Low levels of a cored logarithmic potential, bounded by tangent power laws

In the continuum in three dimensions, H = −∇² + V(r) (ħ = 1, mass ½), with V(r) = 10 ln(1 + r²). A level (n,ℓ) has n radial nodes and angular momentum ℓ. Bound (0,0), (0,1), (1,0), (0,2), (0,3), (0,4), (2,1), (1,3) and (3,0), with errors relative to each level's kinetic energy.

Bounds are rounded outwards (lower ones down, upper ones up). Errors and gaps come from the printed numbers.

Here V′ = 20r/(1 + r²) is positive, and V″ = −20(1 + r)(r − 1)/(1 + r²)². If V is a convex function of h(r), each tangent c + a h lies below V and bounds every level from below, by min–max. Concavity gives upper bounds. Any contact radius t is valid. The tables round the best t, and give the tangent's a and c, the level in the potential a h, and the bound that results. Errors are measured from the middle of the node count's intervals, in the last table.

For h = −1/r, rV″ + 2V′ = 20r(3 + r²)/(1 + r²)² is positive, so V is convex in h. Then a = 20t³/(1 + t²) and c = 10 ln(1 + t²) + 20t²/(1 + t²). The Coulomb levels give E ≥ c − 0.25a²/N², with N = n + ℓ + 1. This is best where t³V′ = 20t⁴/(1 + t²) equals 2N².
level | N | t | a | c | level of a h | lower | error
(0,0) | 1 | 0.61 | 3.309 | 8.587 | −2.737 | 5.85 | 63%
(0,1) | 2 | 0.93 | 8.6263 | 15.508 | −4.651 | 10.85 | 33%
(1,0) | 2 | 0.93 | 8.6263 | 15.508 | −4.651 | 10.85 | 86%
(0,2) | 3 | 1.22 | 14.595 | 21.079 | −5.917 | 15.16 | 21%
(0,3) | 4 | 1.52 | 21.217 | 25.929 | −7.034 | 18.89 | 15%
(0,4) | 5 | 1.81 | 27.734 | 29.853 | −7.692 | 22.16 | 11%
(2,1) | 4 | 1.52 | 21.217 | 25.929 | −7.034 | 18.89 | 70%
(1,3) | 5 | 1.81 | 27.734 | 29.853 | −7.692 | 22.16 | 34%
(3,0) | 4 | 1.52 | 21.217 | 25.929 | −7.034 | 18.89 | 94%

For h = r², rV″ − V′ = −40r³/(1 + r²)² is negative, so V is concave in h. Then a = 10/(1 + t²) and c = 10(ln(1 + t²) − t²/(1 + t²)). The oscillator gives E ≤ c + M√a, with M = 4n + 2ℓ + 3. This is best where t³V′ = 20t⁴/(1 + t²) equals 0.5M².
level | M | t | a | c | level of a h | upper | error
(0,0) | 3 | 0.77 | 6.2779 | 0.9334 | 7.5167 | 8.46 | 13%
(0,1) | 5 | 1.08 | 4.6160 | 2.347 | 10.742 | 13.09 | 11%
(1,0) | 7 | 1.37 | 3.4760 | 4.043 | 13.051 | 17.10 | 22%
(0,2) | 7 | 1.37 | 3.4760 | 4.043 | 13.051 | 17.10 | 10%
(0,3) | 9 | 1.66 | 2.6627 | 5.895 | 14.686 | 20.59 | 9.1%
(0,4) | 11 | 1.95 | 2.0822 | 7.774 | 15.873 | 23.65 | 8.1%
(2,1) | 13 | 2.2 | 1.7123 | 9.360 | 17.011 | 26.38 | 30%
(1,3) | 13 | 2.2 | 1.7123 | 9.360 | 17.011 | 26.38 | 21%
(3,0) | 15 | 2.5 | 1.3793 | 11.189 | 17.617 | 28.81 | 35%

For h = ln r, rV″ + V′ = 40r/(1 + r²)² is positive, so V is convex in h. Then a = 20t²/(1 + t²) and c = 10 ln(1 + t²) − 20t² ln(t)/(1 + t²). By scaling, E ≥ c + a[ε − ½ ln a], where ε is a node-count bound for −∇² + ln r.
level | ε | t | a | c | level of a h | lower | error
(0,0) | 1.0443 | 0.68 | 6.324 | 6.240 | 0.772 | 7.01 | 29%
(0,1) | 1.6411 | 0.99 | 9.900 | 6.9310 | 4.8988 | 11.82 | 14%
(1,0) | 1.8474 | 1.14 | 11.303 | 6.846 | 7.176 | 14.02 | 31%
(0,2) | 2.0133 | 1.29 | 12.493 | 6.617 | 9.379 | 15.99 | 7.8%
(0,3) | 2.2841 | 1.58 | 14.280 | 5.985 | 13.633 | 19.61 | 4.8%
(0,4) | 2.4971 | 1.87 | 15.552 | 5.299 | 17.496 | 22.79 | 3.1%
(2,1) | 2.4909 | 1.86 | 15.515 | 5.322 | 17.377 | 22.69 | 19%
(1,3) | 2.5797 | 2 | 16.000 | 5.004 | 19.094 | 24.09 | 8.7%
(3,0) | 2.5957 | 2 | 16.000 | 5.004 | 19.350 | 24.35 | 23%

A validated node count gives the true levels. They are shown with the gap between the best bounds above, the uncertified kinetic energy and mean radius, and the local power 1 + rV″/V′ there:
level | E between | envelope gap | ⟨T⟩ | ⟨r⟩ | power
(0,0) | 8.014 and 8.015 | 42% | 3.42 | 0.745 | 1.29
(0,1) | 12.520 and 12.521 | 25% | 5.01 | 1.06 | 0.94
(1,0) | 15.811 and 15.812 | 53% | 5.76 | 1.33 | 0.72
(0,2) | 16.469 and 16.470 | 18% | 6.18 | 1.36 | 0.70
(0,3) | 19.945 and 19.946 | 14% | 7.05 | 1.65 | 0.54
(0,4) | 23.025 and 23.026 | 11% | 7.69 | 1.94 | 0.42
(2,1) | 24.124 and 24.125 | 50% | 7.45 | 2.18 | 0.35
(1,3) | 24.766 and 24.767 | 30% | 7.76 | 2.20 | 0.34
(3,0) | 26.145 and 26.146 | 58% | 7.69 | 2.45 | 0.29

Of the eight steps between these levels in order of energy, the envelopes prove (0,0) < (0,1), (0,1) < (1,0), (0,2) < (0,3) and (0,3) < (0,4). Convexity in −1/r itself (Baumgartner–Grosse–Martin) puts (1,0) above (0,1), (1,3) above (0,4) and (3,0) above (2,1), in fact by 3.3, 1.7 and 2.0. Concavity in r² puts (1,0) below (0,2) and (2,1) below (1,3), in fact by 0.66 and 0.64.